Proving Temple's hypothesis for ¹A₁, ³B₂ and ¹B₂ in HeH₄⁴⁺ (twisted bow tie, R = 2 bohr)

Two electrons move in the continuum around fixed nuclei: the equilateral triangles He–H(1)–H(2) and He–H(3)–H(4), of side R, point in opposite directions from He, in perpendicular planes, where R = 2. In atomic units Ĥ = h₁ + h₂ + 1/r₁₂, with h = −∇²/2 − 2/r_He − 1/r_H(1) − 1/r_H(2) − 1/r_H(3) − 1/r_H(4). Energies omit the nuclear repulsion, 2·1/2 + 4·2/2 + 4·1/3.742 ≈ 6.069. The point group is D2d, with He at (0, 0, 0) and H(1) at (0.71, −0.71, 1.73) and the others placed by symmetry. In each of the sectors ¹A₁ (totally symmetric), ³B₂ (transforming like z) and ¹B₂, the levels are E₀ ≤ E₁ ≤ …, with each multiplet counted once. How much repulsion must a bound on E₁ keep for Temple's inequality to bound E₀?

Bounds are rounded outwards (lower ones and ρ down, upper ones up). Gaps and widths come from the printed numbers, and the gaps are rounded up.

For a normalized ψ of K symmetrized correlated Gaussians, λ = ⟨Ĥ⟩ is an upper bound and r = (Ĥ − λ)ψ is the residual. If λ < ρ ≤ E₁, then (Ĥ − E₀)(Ĥ − ρ) ≥ 0, which gives Temple's E₀ ≥ λ − ‖r‖²/(ρ − λ). Even with half its kinetic energy, h is certified to stay above −6.8. So with T the electrons' kinetic energy and any s > 0, Ĥ + c ≥ (T + s)/2 for c = 13.6 + s/2. Dividing the product by Ĥ + c discounts the residual's short wavelengths, and gives the weighted bound E₀ ≥ λ − μ(ρ + c)/(ρ − λ) for a certified μ ≥ 2⟨r|(T + s)⁻¹|r⟩. Both norms are rounded up far enough to cover the rounding of λ.

The states of h below −0.85 are counted by the eigenvalues above 1 of its Birman–Schwinger kernel. Expanding that in 1925 Sturmians, with a bound on the rest, shows that eigenvalue number 28 is at most 0.98, so there are only 27: 6×a₁ + 6×b₂ + 6×e + 2×b₁ + a₂. Gaussian orbitals |i⟩ approximate those, and 2×e + 2×a₁ + 2×b₂ + b₁ more, marked °, allow for correlation. Bounds on their residuals prove h ≥ Σ eᵢ|i⟩⟨i| − 0.85(1 − P), where P projects on all 36. These are the main ones used below, with their radius about the centre of charge, their mean inverse distance from each kind of centre (which shows where they sit) and their e:

orbital | √⟨r²⟩ | ⟨1/r_He⟩ | ⟨1/r_H(1)⟩ | e
1a₁ | 0.874 | 1.99 | 0.51 | −4.011
1b₂ | 1.92 | 0.63 | 0.61 | −2.697
2a₁ | 2.15 | 0.76 | 0.59 | −2.419
3a₁ | 2.5 | 0.53 | 0.40 | −1.661
2b₂ | 2.9 | 0.52 | 0.42 | −1.493
3b₂ | 2.9 | 0.43 | 0.37 | −1.441
4a₁ | 3.8 | 0.43 | 0.33 | −1.270
4b₂ | 3.4 | 0.35 | 0.35 | −1.151
5a₁ | 3.3 | 0.37 | 0.36 | −1.112
5b₂ | 4.8 | 0.33 | 0.28 | −0.924
7a₁° | 2.4 | 1.50 | 0.53 | −0.604
7b₂° | 3.4 | 0.69 | 0.44 | −0.463

Without repulsion a configuration has its bare energy, the sum of its e. A state with an electron outside P is only known to lie above −4.011 − 0.85 = −4.861, a ceiling on every bound from these orbitals. Bazley's projection restores part of the repulsion: by Cauchy–Schwarz, 1/r₁₂ is at least the operator that is (Q r₁₂ Q)⁻¹ on a set Q of configurations and 0 elsewhere, so that replacement lowers every level. A bound is set either by an eigenvalue of the matrix inside Q or by something left outside. Q starts from the lowest two configurations. Each later step adds the lowest one outside if that holds the bound down, and otherwise the one that gains most at that step. The first few give a certificate: with their bare energies D on a diagonal and a rounded matrix M ≥ Q r₁₂ Q, completing squares in D + M⁻¹ − x leaves as many negative ones as there are eigenvalues below x. That is done with the exact M⁻¹ and shown rounded, without terms under 0.0005, and rounding M and x can leave it a little below the table's row for the same configurations. The conclusions use each table's last row, and not these short certificates. Each table also shows how far below λ the two bounds on E₀ fall with that ρ, rounded up.

¹A₁ has 8·9/2 (a₁⊗a₁) + 8·9/2 (b₂⊗b₂) + 8·9/2 (e⊗e) + 3·4/2 (b₁⊗b₁) + 1·2/2 (a₂⊗a₂) = 115 configurations. With K = 128 (50 s), λ = −6.9319449, ‖r‖² = 0.0793, s = 2, c = 14.6 and μ = 4.53×10⁻⁶.

added to Q | its bare energy | ρ set by | ρ | ρ − λ | Temple gap | weighted gap
nothing |  | 1a₁ 2a₁ | −6.430 | 0.5019449 | 0.158 | 0.0000738
(1a₁)² | −4.011 − 4.011 = −8.022 | 1a₁ 2a₁ | −6.430 | 0.5019449 | 0.158 | 0.0000738
1a₁ 2a₁ | −4.011 − 2.419 = −6.430 | Q's matrix | −5.902 | 1.0299449 | 0.0770 | 0.0000383
1a₁ 4a₁ | −4.011 − 1.270 = −5.281 | Q's matrix | −5.884 | 1.0479449 | 0.0757 | 0.0000377
1a₁ 7a₁° | −4.011 − 0.604 = −4.615 | Q's matrix | −5.864 | 1.0679449 | 0.0743 | 0.0000371
(1b₂)² | −2.697 − 2.697 = −5.394 | Q's matrix | −5.856 | 1.0759449 | 0.0738 | 0.0000369
1a₁ 5a₁ | −4.011 − 1.112 = −5.123 | Q's matrix | −5.853 | 1.0789449 | 0.0735 | 0.0000368
all 115 |  | Q's matrix | −5.829 | 1.1029449 | 0.0719 | 0.0000361

Dropping the repulsion already gives ρ > λ. For the first three, with x = −5.885:

rows of M | rows of M⁻¹, to four decimals | diagonal of D + M⁻¹ − x
1.105  −0.382  −0.101 | 0.9751  0.1886  0.0538 | −1.1619
−0.382  2.124  −0.521 | 0.1886  0.5243  0.0799 | −0.0207
−0.101  −0.521  3.658 | 0.0538  0.0799  0.2862 | 0.8902

The quadratic form is about −1.162(v₁ − 0.162v₂ − 0.046v₃)² + 0.893(v₃ + 0.099v₂)² + 0.0011v₂². Outside Q nothing is below 1a₁ 3a₁ at −5.672, so E₁ ≥ −5.885, against the table's −5.884.

³B₂ has 8·8 (a₁⊗b₂) + 8·7/2 (e⊗e) + 3·1 (b₁⊗a₂) = 95 configurations. With K = 128 (57 s), λ = −6.1802647, ‖r‖² = 0.0836, s = 5, c = 16.1 and μ = 7.15×10⁻⁶.

added to Q | its bare energy | ρ set by | ρ | ρ − λ | Temple gap | weighted gap
nothing |  | 1a₁ 2b₂ | −5.504 | 0.6762647 | 0.124 | 0.0001121
1a₁ 1b₂ | −4.011 − 2.697 = −6.708 | 1a₁ 2b₂ | −5.504 | 0.6762647 | 0.124 | 0.0001121
1a₁ 2b₂ | −4.011 − 1.493 = −5.504 | 1a₁ 3b₂ | −5.452 | 0.7282647 | 0.115 | 0.0001046
1a₁ 3b₂ | −4.011 − 1.441 = −5.452 | 1a₁ 4b₂ | −5.162 | 1.0182647 | 0.0822 | 0.0000769
1a₁ 4b₂ | −4.011 − 1.151 = −5.162 | Q's matrix | −5.133 | 1.0472647 | 0.0799 | 0.0000749
1a₁ 5b₂ | −4.011 − 0.924 = −4.935 | Q's matrix | −5.122 | 1.0582647 | 0.0790 | 0.0000742
1a₁ 7b₂° | −4.011 − 0.463 = −4.474 | Q's matrix | −5.118 | 1.0622647 | 0.0787 | 0.0000740
all 95 |  | Q's matrix | −5.104 | 1.0762647 | 0.0777 | 0.0000731

Dropping the repulsion already gives ρ > λ. For the first three, with x = −5.135:

rows of M | rows of M⁻¹, to four decimals | diagonal of D + M⁻¹ − x
2.11  −0.41  −0.19 | 0.4903  0.0705  0.0293 | −1.0827
−0.41  2.79  0.15 | 0.0705  0.3696  −0.0149 | 0.0006
−0.19  0.15  2.82 | 0.0293  −0.0149  0.3574 | 0.0404

The quadratic form is about −1.083(v₁ − 0.065v₂ − 0.027v₃)² + 0.0412(v₃ − 0.316v₂)² + 0.0011v₂². Outside Q nothing is below 1a₁ 4b₂ at −5.162, so E₁ ≥ −5.162.

¹B₂ has 8·8 (a₁⊗b₂) + 8·9/2 (e⊗e) + 3·1 (b₁⊗a₂) = 103 configurations. With K = 128 (49 s), λ = −6.089892, ‖r‖² = 0.0758, s = 5, c = 16.1 and μ = 1.08×10⁻⁵.

added to Q | its bare energy | ρ set by | ρ | ρ − λ | Temple gap | weighted gap
nothing |  | 1a₁ 2b₂ | −5.504 | 0.585892 | 0.130 | 0.000196
1a₁ 1b₂ | −4.011 − 2.697 = −6.708 | 1a₁ 2b₂ | −5.504 | 0.585892 | 0.130 | 0.000196
1a₁ 2b₂ | −4.011 − 1.493 = −5.504 | 1a₁ 3b₂ | −5.452 | 0.637892 | 0.119 | 0.000181
1a₁ 3b₂ | −4.011 − 1.441 = −5.452 | 1a₁ 4b₂ | −5.162 | 0.927892 | 0.0817 | 0.000128
1a₁ 4b₂ | −4.011 − 1.151 = −5.162 | 1b₂ 2a₁ | −5.116 | 0.973892 | 0.0779 | 0.000122
1b₂ 2a₁ | −2.697 − 2.419 = −5.116 | Q's matrix | −5.104 | 0.985892 | 0.0769 | 0.000121
1a₁ 5b₂ | −4.011 − 0.924 = −4.935 | Q's matrix | −5.092 | 0.997892 | 0.0760 | 0.000120
all 103 |  | Q's matrix | −5.067 | 1.022892 | 0.0742 | 0.000117

Dropping the repulsion already gives ρ > λ. For the first three, with x = −5.104:

rows of M | rows of M⁻¹, to four decimals | diagonal of D + M⁻¹ − x
1.845  −0.529  −0.228 | 0.5789  0.1108  0.0417 | −1.0251
−0.529  2.712  0.138 | 0.1108  0.3909  −0.0103 | −0.0091
−0.228  0.138  2.797 | 0.0417  −0.0103  0.3614 | 0.0134

The quadratic form is about −1.025(v₁ − 0.108v₂ − 0.041v₃)² + 0.0151(v₃ − 0.380v₂)² + 0.0007v₂². Outside Q nothing is below 1a₁ 4b₂ at −5.162, so E₁ ≥ −5.162.

Below, E₀ is enclosed by λ and the smallest gap. Separate Ritz calculations bound E₁ from above. The width of E₀'s enclosure is given relative to the ionization energy (the ion's ground energy, from a separate trial function, less this level's upper bound: −4.008 + 6.931 = 2.923 for ¹A₁, −4.008 + 6.180 = 2.172 for ³B₂, −4.008 + 6.089 = 2.081 for ¹B₂).

sector | leading configurations of E₀ → E₁ (uncertified) | E₀ | width | E₁ | E₁ − E₀
¹A₁ | (1a₁)² (92%) → 1a₁ 2a₁ (87%) | [−6.9319810, −6.9319449] | 0.0012% | [−5.829, −5.773] | [1.102, 1.159]
³B₂ | 1a₁ 1b₂ (98%) → 1a₁ 2b₂ (78%) | [−6.1803378, −6.1802647] | 0.0034% | [−5.104, −5.086] | [1.076, 1.095]
¹B₂ | 1a₁ 1b₂ (96%) → 1a₁ 3b₂ (90%) | [−6.090009, −6.089892] | 0.0056% | [−5.067, −5.051] | [1.022, 1.040]

The second Ritz value of ψ's Gaussians, −5.762 in ¹A₁, −5.056 in ³B₂ and −5.016 in ¹B₂, is above E₁ and would be a false ρ. The lowest triplet is ³B₂, as the same methods give ³A₁ ≥ −5.948, ³E ≥ −5.774, ³B₁ ≥ −5.048 and at least −4.861 in every other sector.